Bounds on the width of the lowest band of a planar rotor in the potential 2 cos φ − 5 cos 6φ

A planar rotor has H = (n − g)² + V in units of its rotational constant, with V = 2 cos φ − 5 cos 6φ and n = −i d/dφ on functions of period 2π. A flux of g quanta threads its ring. Bound the width of the lowest band, Δ, which is the ground energy at g = ½ minus that at g = 0.

Bounds, including derived ones, are rounded outwards (lower ones down, upper ones up). The relative width of Δ's interval comes from the printed numbers.

Gauging g away makes ψ periodic at g = 0 and antiperiodic at g = ½. Let E₀ be the lowest periodic level, and E₊ and E₋ the lowest even and odd antiperiodic ones, so that Δ = min(E₊, E₋) − E₀. In z = cos φ, V = −160z⁶ + 240z⁴ − 90z² + 2z + 5. Each of these states has the sign of a known function G, so μₜ = ∫zᵗ Gψ dφ are moments of a positive measure (Handy and Bessis). Write (H − E)Gh = GR, with primes for d/dz. Then ∫GRψ = 0 for h = zᵗ is their recursion, and their Hankel minors are nonnegative.
For E₀, with G = 1 and μ₀ = 1:
  R = (z² − 1)h″ + zh′ + (−160z⁶ + 240z⁴ − 90z² + 2z + 5 − E)h
  −160μₜ₊₆ + 240μₜ₊₄ − 90μₜ₊₂ + 2μₜ₊₁ + [(t² + 5) − E]μₜ − t(t − 1)μₜ₋₂ = 0
  μ₆ = (5 − E + 2μ₁ − 90μ₂ + 240μ₄)/160
  μ₇ = (6μ₁ − Eμ₁ + 2μ₂ − 90μ₃ + 240μ₅)/160
  μ₈ = (11 − 3E + 6μ₁ − 252μ₂ − 2Eμ₂ + 4μ₃ + 540μ₄)/320
  μ₄μ₆ − μ₅² = (5μ₄ − Eμ₄ + 2μ₁μ₄ − 90μ₂μ₄ + 240μ₄² − 160μ₅²)/160 ≥ 0
For E₊, with G = cos(φ/2) and μ₀ = 1:
  R = (z² − 1)h″ + (2z − 1)h′ + (−160z⁶ + 240z⁴ − 90z² + 2z + 5.25 − E)h
  −160μₜ₊₆ + 240μₜ₊₄ − 90μₜ₊₂ + 2μₜ₊₁ + [0.25(4t² + 4t + 21) − E]μₜ − tμₜ₋₁ − t(t − 1)μₜ₋₂ = 0
  μ₆ = (21 − 4E + 8μ₁ − 360μ₂ + 960μ₄)/640
  μ₇ = (−4 + 29μ₁ − 4Eμ₁ + 8μ₂ − 360μ₃ + 960μ₅)/640
  μ₈ = (47 − 12E + 8μ₁ − 990μ₂ − 8Eμ₂ + 16μ₃ + 2160μ₄)/1280
  μ₄μ₆ − μ₅² = (21μ₄ − 4Eμ₄ + 8μ₁μ₄ − 360μ₂μ₄ + 960μ₄² − 640μ₅²)/640 ≥ 0
For E₋, with G = sin(φ/2) and μ₀ = 1:
  R = (z² − 1)h″ + (2z + 1)h′ + (−160z⁶ + 240z⁴ − 90z² + 2z + 5.25 − E)h
  −160μₜ₊₆ + 240μₜ₊₄ − 90μₜ₊₂ + 2μₜ₊₁ + [0.25(4t² + 4t + 21) − E]μₜ + tμₜ₋₁ − t(t − 1)μₜ₋₂ = 0
  μ₆ = (21 − 4E + 8μ₁ − 360μ₂ + 960μ₄)/640
  μ₇ = (4 + 29μ₁ − 4Eμ₁ + 8μ₂ − 360μ₃ + 960μ₅)/640
  μ₈ = (47 − 12E + 40μ₁ − 990μ₂ − 8Eμ₂ + 16μ₃ + 2160μ₄)/1280
  μ₄μ₆ − μ₅² = (21μ₄ − 4Eμ₄ + 8μ₁μ₄ − 360μ₂μ₄ + 960μ₄² − 640μ₅²)/640 ≥ 0

An h with R > 0 contradicts this, and so excludes E. For G = 1 and E = −1,
  h = −z⁸ + 10z⁷ − 7z⁶ − 12.7z⁵ + 11.9z⁴ + 3.04z³ − 5.33z² + 3.06z − 1.4
  h′ = −8z⁷ + 70z⁶ − 42z⁵ − 63.5z⁴ + 47.6z³ + 9.12z² − 10.66z + 3.06
  h″ = −56z⁶ + 420z⁵ − 210z⁴ − 254z³ + 142.8z² + 18.24z − 10.66
  R = 160z¹⁴ − 1600z¹³ + 880z¹² + 4432z¹¹ − 3494z¹⁰ − 4436.4z⁹ + 4288.8z⁸ + 1919z⁷ − 2389.6z⁶ − 329.1z⁵ + 621.58z⁴ + 13.54z³ − 63.98z² + 0.38z + 2.26
R is positive for −1 < z < 1, with minimum 0.012 at z ≈ −0.281. Here h changes sign at z ≈ 0.800. Kept only where h < 0, so that hR < 0, the test function is a trial state of energy below E, so E₀ < −1.
For G = sin(φ/2) and E = −2.3,
  h = z⁶ − 1.4z⁴ + 0.5z² + 0.21
  h′ = 6z⁵ − 5.6z³ + z
  h″ = 30z⁴ − 16.8z² + 1
  R = −160z¹² + 464z¹⁰ − 506z⁸ + 2z⁷ + 261.95z⁶ + 3.2z⁵ − 63.17z⁴ − 4.6z³ + 4.675z² + 1.42z + 0.5855
R is positive for −1 < z < 1. As h > 0 too, the local energy E + R/h exceeds E, and E₋ > −2.3 (Barta).
The table has the best bounds found as more moments are used, each with an exactly checked h. Diagonalization guides the search for E.

moments up to | E₀ | E₊ | E₋ | Δ | seconds
z⁶ | [−7.04, 6.75] | [−6.77, 7.02] | [−6.77, 7.05] | ≤ 14.1 | 0.1
z⁸ | [−6.11, 3.95] | [−4.62, 5.58] | [−6.08, 3.95] | ≤ 10.1 | 0.08
z¹⁰ | [−6.08, 3.95] | [−4.20, 5.04] | [−5.17, 3.88] | ≤ 9.96 | 0.1
z¹² | [−2.26, 1.24] | [−1.09, 1.52] | [−2.04, 0.35] | ≤ 2.61 | 0.1
z¹⁶ | [−1.79, −1.07] | [−0.08, 0.46] | [−1.72, −1.12] | ≤ 0.67 | 0.2
z²⁰ | [−1.441, −1.426] | [0.187, 0.203] | [−1.436, −1.421] | ≤ 0.02 | 0.3
z²⁴ | [−1.4344, −1.4322] | [0.1935, 0.1958] | [−1.42910, −1.42834] | [0.00310, 0.00606] | 0.4
z²⁸ | [−1.43338, −1.43327] | [0.194714, 0.194785] | [−1.428771, −1.428695] | [0.004499, 0.004685] | 0.5
z³² | [−1.43332230, −1.43332171] | [0.19474952, 0.19475012] | [−1.42873416, −1.42873360] | [0.00458755, 0.00458870] | 0.8

The last interval for Δ has a width of 2.5×10⁻⁴ times its midpoint. At g = ½ the ground state is odd about φ = 0 in this gauge, and the first excitation energy lies in [1.62348312, 1.62348428].

The same method gives Δ as the moment of inertia is scaled, with V and the unit of energy kept.

factor | Δ
0.5 | [0.059923, 0.059948]
1 | [0.00458755, 0.00458870]
2 | [0.000078834, 0.000078882]
3 | [0.00000174, 0.00000196]